A decomino in the magnetic field B = 2

■ ■ ■ ■ · ·
■ ■ ■ ■ ■ ■

These unit squares have the origin at the picture's lower left corner. Bound the lowest eigenvalue λ₁ of the continuum (−i∇ − A)², with curl A = B and hard walls.

Bounds, including that on |A|, are rounded outwards (lower ones down, upper ones up). Percentages come from the printed bounds.

The flux is 2×10/2π = 3.18 quanta. Take A = B(−0.9y + 0.9, 0.1x − 0.3).

hull corner | A/B | squared
(0, 0) | (0.9, −0.3) | 0.9
(6, 0) | (0.9, 0.3) | 0.9
(6, 1) | (0, 0.3) | 0.09
(4, 2) | (−0.9, 0.1) | 0.82
(0, 2) | (−0.9, −0.3) | 0.9

So |A| ≤ 0.949B, and by the triangle inequality no √λₙ moves faster than 0.949 per unit of B. If the bound so carried for level n exceeds Ritz value n − 1, Lehmann–Goerisch restores tight lower bounds below n. Each step thus spends at least one level. At B = 0, where Lehmann–Goerisch starts the chain from Liu's bound on a higher level, 3.0566 ≤ λ₁ ≤ 3.0567. Each row carries one bound to the next field, checks it against the Ritz value below it, and encloses λ₁ there.

at the old B | new B | carried bound | Ritz | λ₁
λ₁₈ ≥ 31.69 | 0.34 | (√31.69 − 0.32266)² ≥ 28.16 | λ₁₇ ≤ 27.89 | 3.068 to 3.069
λ₁₆ ≥ 27.12 | 0.52 | (√27.12 − 0.17082)² ≥ 25.37 | λ₁₅ ≤ 25.11 | 3.084 to 3.085
λ₁₄ ≥ 24.47 | 0.66 | (√24.47 − 0.13286)² ≥ 23.17 | λ₁₃ ≤ 22.96 | 3.101 to 3.102
λ₁₂ ≥ 22.54 | 0.9 | (√22.54 − 0.22776)² ≥ 20.42 | λ₁₁ ≤ 20.27 | 3.140 to 3.141
λ₁₁ ≥ 20.24 | 1.2 | (√20.24 − 0.2847)² ≥ 17.75 | λ₁₀ ≤ 17.61 | 3.204 to 3.205
λ₁₀ ≥ 17.58 | 1.36 | (√17.58 − 0.15184)² ≥ 16.32 | λ₉ ≤ 16.27 | 3.246 to 3.247
λ₉ ≥ 16.19 | 1.54 | (√16.19 − 0.17082)² ≥ 14.84 | λ₈ ≤ 14.68 | 3.299 to 3.300
λ₈ ≥ 14.63 | 1.74 | (√14.63 − 0.1898)² ≥ 13.21 | λ₇ ≤ 13.06 | 3.365 to 3.366
λ₇ ≥ 13.04 | 1.9 | (√13.04 − 0.15184)² ≥ 11.96 | λ₆ ≤ 11.90 | 3.423 to 3.424
λ₆ ≥ 11.87 | 1.96 | (√11.87 − 0.05694)² ≥ 11.48 | λ₅ ≤ 11.44 | 3.446 to 3.447
λ₅ ≥ 11.40 | 2 | (√11.40 − 0.03796)² ≥ 11.14 | λ₄ ≤ 10.01 | 3.46220 to 3.46225

After 11 steps with 751 quintic functions (2.7 s), 3.46220 ≤ λ₁ ≤ 3.46225, a width of 0.012% of the magnetic shift, which is about 3.46225 − 3.0566 = 0.40565. Also 4.911 ≤ λ₂ ≤ 4.912 and 7.232 ≤ λ₃ ≤ 7.233. The Landau bound λ₁ ≥ B reaches 58% of λ₁, and the diamagnetic bound, which is the field-free 3.0566, reaches 88%. Uncertified, the field-free state has the position covariance C ≈ [0.553, −0.006; −0.006, 0.131], so its shift B² det C/tr C ≈ 0.423 in the best linear gauge is 1.04 times the true one.